Temple's bound with a proved gap for the anion of 6-aminofulvene in the Hubbard model

The neutral parent is C₆H₇N, with the SMILES NC=C1C=CC=C1. Its seven heavy atoms, numbered in that order, have one π orbital each, and the seven bonds are 1–2–…–7 and 3–7. The Hamiltonian is H = −t Σ hᵢⱼ + Σ εᵢnᵢ + U Σ nᵢ↑nᵢ↓, where hᵢⱼ = Σσ (c†ᵢσ cⱼσ + h.c.) hops along a bond. Here t = 1 and U = 0.5, so energies are in units of t. The site energy εᵢ is −1.75 on nitrogen 1, and 0 elsewhere.

With nine π electrons and total spin 1/2, this finite lattice model has 490 multiplets, with energies E₀ ≤ E₁ ≤ …. We bound E₀ from both sides, using only products of the Hamiltonian with vectors.

Bounds are rounded outwards: lower ones (including Temple's ρ) down, and upper ones (the mean energies) up. Differences and percentages come from the printed numbers.

Temple's inequality says that a state with mean energy m and variance σ² gives E₀ ≥ m − σ²/(ρ − m), provided that m < ρ ≤ E₁. It follows from ⟨(H − E₀)(H − ρ)⟩ ≥ 0. A Ritz value for E₁ is an upper bound, so it can't serve as ρ. But the repulsion is positive, so no level Eⱼ falls as U grows, with the site energies held fixed, and at U = 0 all are known. The Hückel levels are −2.3922, −1.9446, −0.8267, −0.6180, 0.5131, 1.6180 and 1.9004. Listing their occupations from the lowest up, the free doublets begin:

level | occupations | energy
E₀ | 22221 | −11.0499
E₁ | 222201 | −9.9450
E₂ | 22212 | −9.9188
E₃ | 22122 | −9.7101
E₄ | 2222001 | −9.6626
E₅–E₆ | 222111 | −8.8139

The free E₁ gives ρ = −9.946, but at U = 0.5 the best trial state has m = −9.6159124, which is above it. So start from E₅ ≥ −8.814 and raise U in steps, with the start and the steps planned from the numerical low spectrum up to the final U. Eⱼ ≥ x means that at most j levels lie below x, so finding i of them in a window under x leaves at most j − i below the window, there and at all larger U. Residuals verify each value to 10⁻⁴ (<0.01 s in all, without the planning).

U | known | eigenvalues found below that | conclusion
0.25 | E₅ ≥ −8.814 | −8.9145, −8.9658 | E₃ ≥ −8.966
0.3 | E₃ ≥ −8.966 | −9.0161, −9.0525 | E₁ ≥ −9.053

So ρ = −9.053 is valid at U = 0.5, whereas such a chain from E₃ is estimated to end near −9.80. The trial states are Lanczos vectors grown from the free ground doublet, which has Σ⟨nᵢ↑nᵢ↓⟩ = 0.873 + 0.253 + 0.324 + 2×0.384 + 2×0.347 = 2.912, and so m ≈ −11.0499 + 0.5×2.912. The tridiagonal matrix begins with −9.59, −4.01, −4.15, −3.20, −0.88 on its diagonal and 0.33, 1.55, 2.52, 3.89 beside it. Lehmann's bound is Temple's for the vector of the same Krylov space that makes it highest. Widths are shares of the 0.0219 that m gains in all.

Lanczos steps | m ≥ E₀ | σ² | ρ − m | Temple | width | Lehmann | width
0 | −9.594 | 0.109 | 0.541 | −9.80 | 941% | −9.80 | 941%
1 | −9.6135 | 0.00829 | 0.5605 | −9.629 | 71% | −9.628 | 66%
2 | −9.6152 | 0.00207 | 0.5622 | −9.6189 | 17% | −9.6181 | 13%
3 | −9.6156 | 0.00117 | 0.5626 | −9.6177 | 9.6% | −9.6168 | 5.5%
4 | −9.615818 | 0.000390 | 0.562818 | −9.61652 | 3.2% | −9.61622 | 1.8%
6 | −9.615905 | 0.000038 | 0.562905 | −9.615973 | 0.31% | −9.615949 | 0.20%
8 | −9.6159124 | 0.0000021 | 0.5629124 | −9.615917 | 0.021% | −9.615916 | 0.016%

Taking E₀ ≈ −9.6159124, after no steps the upper bound is off by 0.022 and Temple's by 0.18. The inequality allows the admixed states to sit at ρ, 0.563 above E₀, while their typical excitation energy σ²/(m − E₀) is 0.109/0.022 ≈ 5.0. The numerical E₁ ≈ −8.471 in place of ρ would narrow Temple's last bracket by a factor of 2.03. Temple's last bound is −9.615917, and Lehmann's best gives −9.615916 ≤ E₀ ≤ −9.6159124. This doublet is nondegenerate, with the next at least 0.5629124 higher.